Gap between bands −2 and −1 in the continuum model of graphene twisted by 1.25°

Write wave vectors in the basis of two unit moiré reciprocal vectors, the second 60° anticlockwise of the first, so that G has integer entries and K = (1/3, 1/3). In one valley and in meV, layer 1 has 375 σ·p with p = k + G + K, and layer 2 has 375 σ·p with p = k + G − K. Tunnelling from 2 to 1 is T = Σ (90 + 110 σ·n) exp(iq·r), over q = (−1/3, −1/3), (2/3, −1/3), (−1/3, 2/3), where n is q's direction turned anticlockwise by 90°. Number the bands in order as …, −1, 1, …, continuing from the bare cones. Bound Δ = min E₋₁(k) − max E₋₂(k).

Bounds, including those on ‖W‖ and |k| below, are rounded outwards (lower ones down, upper ones up). Percentages and bounds on Δ come from the printed numbers.

T is 90 times one sum of three phases on its diagonal, and 110 times two others off it, and the three sums' squared sizes add up to 9. So W, which is all of H but the kinetic term, has ‖W‖ ≤ 3√(90² + 110²) ≤ 427.

H has no lowest level, so a truncated matrix A gives no bound by itself. In the window |E| < 150, and for |k| ≤ 0.578, an omitted wave keeps a margin d = 375(|G ± K| − 0.578) − 427 − 150. If every d is positive, the omitted block of H − E has an inverse between ±1/d, even while W is being switched on. So by the Schur complement, with N states kept, bands −2 and −1 lie between levels N/2 − 1 and N/2 of A − R and the same levels of A + R, where R = Σ W|p⟩⟨p|W/d over the omitted states. A bound counts only if it falls inside the window. Where a coarse search puts the edges:

states | least d | E₋₂ at Γ, in A | certified | E₋₁ at Γ, in A | certified
24 | 375(√(7/3) − 0.578) − 577 ≈ −221 | −50.19 | no bound | −20.09 | no bound
48 | 375(√(13/3) − 0.578) − 577 ≈ −13 | −48.57 | no bound | −18.79 | no bound
108 | 375(√(25/3) − 0.578) − 577 ≈ 289 | −48.494 | [−48.510, −48.478] | −18.804 | [−18.823, −18.785]
168 | 375(√(37/3) − 0.578) − 577 ≈ 523 | −48.494 | [−48.495, −48.493] | −18.804 | [−18.805, −18.803]

In A, E₋₂ is too low with 24 or 48 states, and E₋₁ is too low with 24 states and too high with 48 states. Threefold rotations leave 1/3 of the zone, a polygon with corners Γ = (0, 0), M′ = (1/2, −1/2), M = (0, 1/2), K′ = (2/3, −1/3) and K = (1/3, 1/3).

k | bare cones | E₋₂ | E₋₁
Γ | −217, −217 | [−48.5, −48.4] | [−18.9, −18.8]
M′ | −108, −108 | [−122.8, −122.7] | [−5.7, −5.6]
K | −217, 0 | [−121.1, −121.0] | [−0.1, 0.1]
K′ | −217, 0 | [−121.1, −121.0] | [−0.1, 0.1]

A is affine in k. On a triangle, the top Ritz value of A + R in the centre's states up to band −2 is convex, and so greatest at a corner. Six triangles give E₋₂ ≤ −9.0:

corners | top Ritz value there
Γ, M, K | −9.0, −118.8, −105.1
Γ, (1/3, −1/6), (1/6, 1/6) | −24.5, −63.3, −63.3
Γ, M′, (1/3, −1/6) | −16.9, −117.6, −80.4
(1/6, 1/6), (1/3, −1/6), K | −80.9, −42.9, −109.8
(1/3, −1/6), M′, K′ | −83.9, −117.0, −112.8
(1/3, −1/6), K′, K | −70.3, −103.3, −84.6

For E₋₁, add to A − R a large multiple of the projector on the centre's states up to band −2. By its rank, the least eigenvalue is still at most the level that bounds E₋₁. That is concave, and so least at a corner. Six triangles give E₋₁ ≥ −38.4:

corners | least eigenvalue there
Γ, M, (1/6, 1/6) | −38.4, −18.1, −7.2
Γ, (1/4, −1/4), (1/3, −1/6) | −34.2, −6.4, −7.7
Γ, K′, K | −38.2, −32.8, −32.8
(1/6, 1/6), M, K | −9.3, −12.4, −8.2
(1/4, −1/4), M′, (1/3, −1/6) | −5.4, −11.2, −8.8
(1/3, −1/6), M′, K′ | −9.3, −12.4, −8.2

Conversely, E₋₂ ≥ −44.5772 at about (0.068, −0.001), found by the bisection below, and E₋₁ ≤ −18.8037 at Γ, so Δ ≤ 25.7735. The slack is the distance to that, as a share of its size. Now bisect the worst cell repeatedly, each half keeping its parent's bound if that is better.

triangles | max E₋₂ ≤ | min E₋₁ ≥ | Δ ≥ | slack | time
6 + 6 | −9.0 | −38.4 | −29.4 | 214% | 0.6 s
24 + 24 | −42.1 | −23.5 | 18.6 | 28% | 2.7 s
100 + 100 | −44.5745 | −18.8042 | 25.7703 | 0.012% | 11 s

So 25.7703 ≤ Δ ≤ 25.7735 meV. Discarding the cells whose bounds rule them out puts the maximum within 0.015 of (0.068, −0.001) and the minimum within 0.0023 of Γ, up to symmetry, so the gap is indirect.